A donor with mass ratio 2 in a magnetic field of 6, odd in z: finding a lower bound with a short, complete proof

An electron moves at distance r from a charge 1 fixed at the origin, and at distance ρ from the z axis. Its mass is 2 along z and 1 across, so throughout, the z terms of ∇² and of products of gradients are divided by 2. A magnetic field of strength 6 is parallel to z. In the symmetric gauge, and with spin left out, it adds 6²/8 times the squared distance from the axis. E is the lowest level with angular momentum 0 about the z axis that is odd in z. In the crystal's effective atomic units
  H = −∇²/2 + V, with V = 9ρ²/2 − 1/r.
A large variational calculation gives a computed E, which guides the searches but is not used in the proofs. The task is to prove a lower bound without a basis set, and to find an upper bound.

The configurations are 0 ≤ ρ ≤ r. The lowest state is unique and has no nodes beyond those that its symmetry forces, so it is χ times a function of r and ρ, where χ = z. As ∇²χ = 0, ∇²(χf) = χΔf, where Δf = ∇²f + 2∇χ·∇f/χ. Then
  |∇r|² = 1/2 + ρ²/(2r²), |∇ρ|² = 1, ∇r·∇ρ = ρ/r, Δr = 3/r − ρ²/(2r³), Δρ = 1/ρ.

The local energy of φ = χ exp(−S) is
  W = Hφ/φ = V + ΔS/2 − |∇S|²/2.
For any state ψ of this form, integration by parts gives ⟨ψ|H − W|ψ⟩ = ∫|∇ψ − ψ∇φ/φ|²/2 ≥ 0, so E ≥ inf W (Barta's inequality). Here S must be finite inside the region. It may have cusps, but no kink across a surface, which would add a delta function to W. To be checked by hand, the proof must be short, so allow at most 15 terms in the numerator of W minus a constant, as one fraction in r and ρ. Limits are for ε → 0⁺. Proved bounds are rounded outwards.

A beam search adds simple terms to S one at a time, within that limit, with constants sized from the variational calculation. At each step it keeps up to three forms of S, judged by their gap to the computed E and the length of the numerator, and in all it tries about 45. The steps below retrace the start of the winning form, and show in hindsight that all but the last fall short of the final bound. Each new term is compared with others that are picked afterwards, from those that do clearly worse, or from the best few of those that are too long for the search.

Start with S = αr, for which
  W = (3α − 2)/(2r) − αρ²/(4r³) − α²/4 − α²ρ²/(4r²) + 9ρ²/2.
A search over simple configurations finds one that bounds inf W from above.
  At r = 1/ε, ρ = 0 (far away, along the axis), W tends to W₁ = −α²/4.
So inf W ≤ W₁ = −α²/4. Whatever the coefficients, that is at most 0.

Some candidates for a term βf, with all the coefficients optimized (computed):
  f | terms in the numerator | best β | inf W
  ρ² | 6 | 0.95 | 1.63
  ln(0.5 + ρ²) | 13 | 0.50 | 1.29
  ρ³/r² | 13 | no gain (meaning under about 1% of what is left to gain)
  ρ²/(1 + ρ) | 23 | 1.3 | 1.39
  ρ³/r | 13 | no gain
The winning form has f = ρ², for which Δf = 4, so that S = αr + βρ² and
  W = (3α − 2)/(2r) − αρ²/(4r³) + 2β − α²/4 − α²ρ²/(4r²) − 2αβρ²/r + (9 − 4β²)ρ²/2.
A search over simple configurations finds a few that bound inf W from above.
  At r = 0.5, ρ = 0.5 (perpendicular to the axis), W is W₁ = −α²/2 − αβ − β²/2 + 5α/2 + 2β − 7/8.
  At r = 1/ε, ρ = 0 (far away, along the axis), W tends to W₂ = 2β − α²/4.
So inf W ≤ 4W₁/5 + W₂/5 = −9α²/20 − 4αβ/5 − 2β²/5 + 2α + 2β − 7/10 = 9/5 − (9α + 8β − 20)²/180 − (2β − 5)²/90. Whatever the coefficients, that is at most 1.8.

Some candidates for a term γf, with all the coefficients optimized (computed):
  f | terms in the numerator | best γ | inf W
  r² | 8 | no gain
  ln(0.5 + ρ²) | 14 | −0.18 | 1.73
  ρ | 9 | no gain
  ρ²/r | 10 | −0.34 | 2.15
  rρ²/(0.5 + r) | 20 | 1.4 | 2.20
  r²/(1 + r) | 14 | 0.35 | 1.69
  ρ²/(1 + r)² | 25 | −1.3 | 2.19
  ρ⁴/r² | 14 | −0.27 | 1.97
The winning form has f = ρ²/r, for which Δf = 4/r − 6ρ²/r³ + 3ρ⁴/(2r⁵), so that S = αr + βρ² + γρ²/r.
The winning form has one more term, ρ, which raises inf W to about 2.21 (computed). But no short proof is found beyond this step, so stop here.
This step's optimum has α ≈ 1.13, β ≈ 1.23 and γ ≈ −0.344. To leave room to round the coefficients, aim for E ≥ 2.1. The best bound proved along the way is E ≥ 2.19, with S = 13r/12 + 5ρ²/4 − 5ρ²/(12r) + ρ/12, but its proof is not short enough to check by hand.

Round the coefficients to fractions one at a time, optimizing the rest again. Repeat with larger denominators, and keep the shortest proof found. With S = 5r/4 + 5ρ²/4 − 5ρ²/(12r),
  ∂S/∂r = 5/4 + 5ρ²/(12r²)
  ∂S/∂ρ = 5ρ/2 − 5ρ/(6r)
  ΔS = 25/(12r) + 15ρ²/(8r³) − 5ρ⁴/(8r⁵) + 5
Multiply W − 2.1 by D = 2880r⁶, which is positive, one part at a time:
  D(V − 2.1) = −2880r⁵ − 6048r⁶ + 12960r⁶ρ²
  DΔS/2 = 3000r⁵ + 2700r³ρ² − 900rρ⁴ + 7200r⁶
  D|∇S|²/2 = 125(3r² + ρ²)²(r² + ρ²) + 1000r²ρ²(3r − 1)(3r² + ρ²) + 1000r⁴ρ²(3r − 1)²
    = 1125r⁶ − 125r⁴ρ² − 125r²ρ⁴ + 125ρ⁶ + 3000r⁵ρ² + 3000r³ρ⁴ + 9000r⁶ρ²
  N = D(W − 2.1) = 120r⁵ + 2700r³ρ² − 900rρ⁴ + 27r⁶ + 125r⁴ρ² + 125r²ρ⁴ − 125ρ⁶ − 3000r⁵ρ² − 3000r³ρ⁴ + 3960r⁶ρ²
Take out squares, and factors that can't be negative in any configuration:
  N = 99r³(ρ² − r)² + 50r²ρ²(1 − r)²(36r + 60r² + 19ρ²) + (900rρ² + 27r⁴ + 950r²ρ² + 125ρ⁴ + 1199r³ρ² + 950r⁴ρ²)(r² − ρ²) + 21r⁵ + r⁵ρ² + 10r⁶ρ²
In the final forms, every term is a product of squares and of factors that are nonnegative in the allowed ranges, so W ≥ 2.1 everywhere, and E ≥ 2.1.

For an upper bound, try ψ = χP exp(−S), with S = αr and P a polynomial. With the parameters optimized (computed), a constant polynomial gives 3.053. Add up to three more terms, one at a time, for as long as each closes at least 5% of the gap to the computed E and leaves the working short.
For the first of them, eight candidates are tried. The best, and a few of those that do clearly worse, would give:
  r² − ρ²: 2.728
  r: 2.837
  ρ⁴: 2.954
  r⁴: 2.893
  r³: 2.805
Keep r² − ρ².
The other seven are tried for the next term, and are listed in the same way:
  r⁴: 2.650
  r²: 2.691
  rρ²: 2.699
  r: 2.661
Keep r⁴.
The other six are tried for the next term, and are listed in the same way:
  ρ⁴: 2.622
  r³: 2.638
  ρ²: 2.612
  r: 2.595
Keep r.

Take S = 7r/2 and P = 1 + 10(r² − ρ²) − r⁴ + 6r. By the variational principle E ≤ ⟨WP² + |∇P|²/2⟩/⟨P²⟩, where ⟨X⟩ is the mean of X with weight |χ|² exp(−2S). Here
  W = V + ΔS/2 − |∇S|²/2 = 17/(4r) − 7ρ²/(8r³) − 49/16 − 49ρ²/(16r²) + 9ρ²/2
  P² = 1 + 12r + 56r² − 20ρ² + 120r³ − 120rρ² + 98r⁴ − 200r²ρ² + 100ρ⁴ − 12r⁵ − 20r⁶ + 20r⁴ρ² + r⁸
  |∇P|²/2 = 9 + 9ρ²/r² + 60r − 60ρ²/r + 100r² − 100ρ² − 12r³ − 12rρ² − 40r⁴ + 40r²ρ² + 4r⁶ + 4r⁴ρ²
Averaged over directions with weight |χ|², ρ² → 2r²/5, ρ⁴ → 8r⁴/35 and ρ⁶ → 16r⁶/105. The radial integral has the weight r⁴, with r from 0 to ∞. Every integrand is then a polynomial times an exponential, and ∫rⁿ exp(−kr) = n!/kⁿ⁺¹.
With the exact means, ⟨P²⟩ ≈ 88.873 and ⟨WP² + |∇P|²/2⟩ ≈ 231.46, which proves E ≤ 2.605.

Together, 2.1 ≤ E ≤ 2.605, a window of 0.505. The continuum for this symmetry starts at 3, so the state is bound.